Two strictly correlated electrons in a nanocrystal of 12 cubes

In continuous space, the density ρ is constant on unit cubes, listed with their lowest corners: A (1,2,0) 0.1, B (1,0,1) 0.05, C (1,1,1) 0.05, D (0,2,1) 0.15, E (1,2,1) 0.15, F (2,2,1) 0.1, G (0,3,1) 0.3, H (1,3,1) 0.25, J (2,3,1) 0.15, K (1,4,1) 0.4, L (1,2,2) 0.15, M (1,2,3) 0.15. Pairs at distance d repel with w = 1/√(d² + 1). V is the least mean repulsion of any plan, a joint distribution of the 2 positions with density ρ.

Bounds on V are rounded outwards (lower ones down, upper ones up), and the constant κ is rounded up. Gaps come from the printed numbers.

With ∫rρ = (2.8, 6.35, 3.35) and ∫r²ρ = 33.300, the mean d² of a pair is at most 2(33.300 − 59.385/2) = 7.215, which would need a fixed centre of mass. As w is falling and convex in d², V ≥ 0.348.

A plan on cell centres becomes a continuous one, with the same distances, when all particles slide together across their cells. This one gives V ≤ 0.424:
probability | cells | d² | repulsion, rounded
0.05 | AG | 3 | 0.500
0.05 | AL | 4 | 0.447
0.05 | BH | 9 | 0.316
0.05 | CH | 4 | 0.447
0.15 | DK | 5 | 0.408
0.15 | EK | 4 | 0.447
0.1 | FG | 5 | 0.408
0.15 | GJ | 4 | 0.447
0.15 | HM | 5 | 0.408
0.1 | KL | 5 | 0.408

For a lower bound, take any plan and round each coordinate up or down at random, independently and without bias, to a mesh of spacing h. That adds a variance of h²/6 on average, so if w″ ≤ κ the repulsion rises by at most κh²/6 for each pair and axis, or κh²/2 in all. Here w″ peaks at d² = 1.5, and κ = 0.203 suffices. Whatever the plan, each cell's weight goes equally to its corners, giving node occupations m. So for any potential u on the nodes, the rounded plan costs at least the mesh bound, Σmu + min(repulsion − Σu), minimized over all their configurations. For h = 1, with an optimal u rounded:
y = 2, z = 0, x = 1, 2: m = 0.0125, 0.0125; u = 0.1, 0.087
y = 3, z = 0, x = 1, 2: m = 0.0125, 0.0125; u = 0.146, 0.131
y = 0, z = 1, x = 1, 2: m = 0.00625, 0.00625; u = 0.006, 0
y = 1, z = 1, x = 1, 2: m = 0.0125, 0.0125; u = 0.072, 0.059
y = 2, z = 1, x = 0, 1, 2, 3: m = 0.01875, 0.05625, 0.05, 0.0125; u = 0.1, 0.161, 0.149, 0.087
y = 3, z = 1, x = 0, 1, 2, 3: m = 0.05625, 0.11875, 0.09375, 0.03125; u = 0.161, 0.253, 0.238, 0.131
y = 4, z = 1, x = 0, 1, 2, 3: m = 0.0375, 0.11875, 0.1, 0.01875; u = 0.131, 0.222, 0.208, 0.101
y = 5, z = 1, x = 1, 2: m = 0.05, 0.05; u = 0.131, 0.101
y = 0, z = 2, x = 1, 2: m = 0.00625, 0.00625; u = 0.013, 0.006
y = 1, z = 2, x = 1, 2: m = 0.0125, 0.0125; u = 0.085, 0.072
y = 2, z = 2, x = 0, 1, 2, 3: m = 0.01875, 0.0625, 0.05625, 0.0125; u = 0.114, 0.176, 0.161, 0.1
y = 3, z = 2, x = 0, 1, 2, 3: m = 0.05625, 0.125, 0.1, 0.03125; u = 0.176, 0.283, 0.253, 0.146
y = 4, z = 2, x = 0, 1, 2, 3: m = 0.0375, 0.11875, 0.1, 0.01875; u = 0.146, 0.235, 0.222, 0.131
y = 5, z = 2, x = 1, 2: m = 0.05, 0.05; u = 0.146, 0.131
y = 2, z = 3, x = 1, 2: m = 0.0375, 0.0375; u = 0.114, 0.1
y = 3, z = 3, x = 1, 2: m = 0.0375, 0.0375; u = 0.176, 0.161
y = 2, z = 4, x = 1, 2: m = 0.01875, 0.01875; u = 0.051, 0.042
y = 3, z = 4, x = 1, 2: m = 0.01875, 0.01875; u = 0.069, 0.055
Rounded down, Σmu is 0.3553 and the minimum is −0.0065, with particles at (1, 3, 1) and (2, 3, 4).

Finer meshes, with upper bounds from sliding plans across cells of side h (the best of which stands for V in gap/V), give
h | nodes | mesh bound | κh²/2, rounded up | V ≥ | V ≤ | gap/V | time
1 | 48 | 0.348 | 0.102 | 0.246 | 0.424 | 46% | 0.03 s
1/2 | 213 | 0.371 | 0.026 | 0.345 | 0.392 | 12% | 0.09 s
1/3 | 568 | 0.3763 | 0.0113 | 0.3650 | 0.3858 | 5.4% | 0.4 s
1/4 | 1185 | 0.3782 | 0.0064 | 0.3718 | 0.3837 | 3.1% | 2 s

Averages over the finest plan (uncertified):
one electron in | its partner's position | distance
A, around (1.5, 2.5, 0.5) | (1.3, 3.6, 2.2) | 2.3
B, around (1.5, 0.5, 1.5) | (1.4, 3.5, 1.7) | 3.1
C, around (1.5, 1.5, 1.5) | (1.4, 4.1, 1.6) | 2.7
D, around (0.5, 2.5, 1.5) | (2.0, 4.1, 1.6) | 2.3
E, around (1.5, 2.5, 1.5) | (1.3, 4.6, 1.7) | 2.4
F, around (2.5, 2.5, 1.5) | (0.6, 3.7, 1.6) | 2.4
G, around (0.5, 3.5, 1.5) | (2.3, 2.9, 1.8) | 2.3
H, around (1.5, 3.5, 1.5) | (1.2, 2.2, 2.2) | 2.6
J, around (2.5, 3.5, 1.5) | (0.4, 3.1, 1.5) | 2.3
K, around (1.5, 4.5, 1.5) | (1.3, 2.4, 1.7) | 2.4
L, around (1.5, 2.5, 2.5) | (1.3, 4.0, 1.1) | 2.4
M, around (1.5, 2.5, 3.5) | (1.3, 3.4, 1.2) | 2.6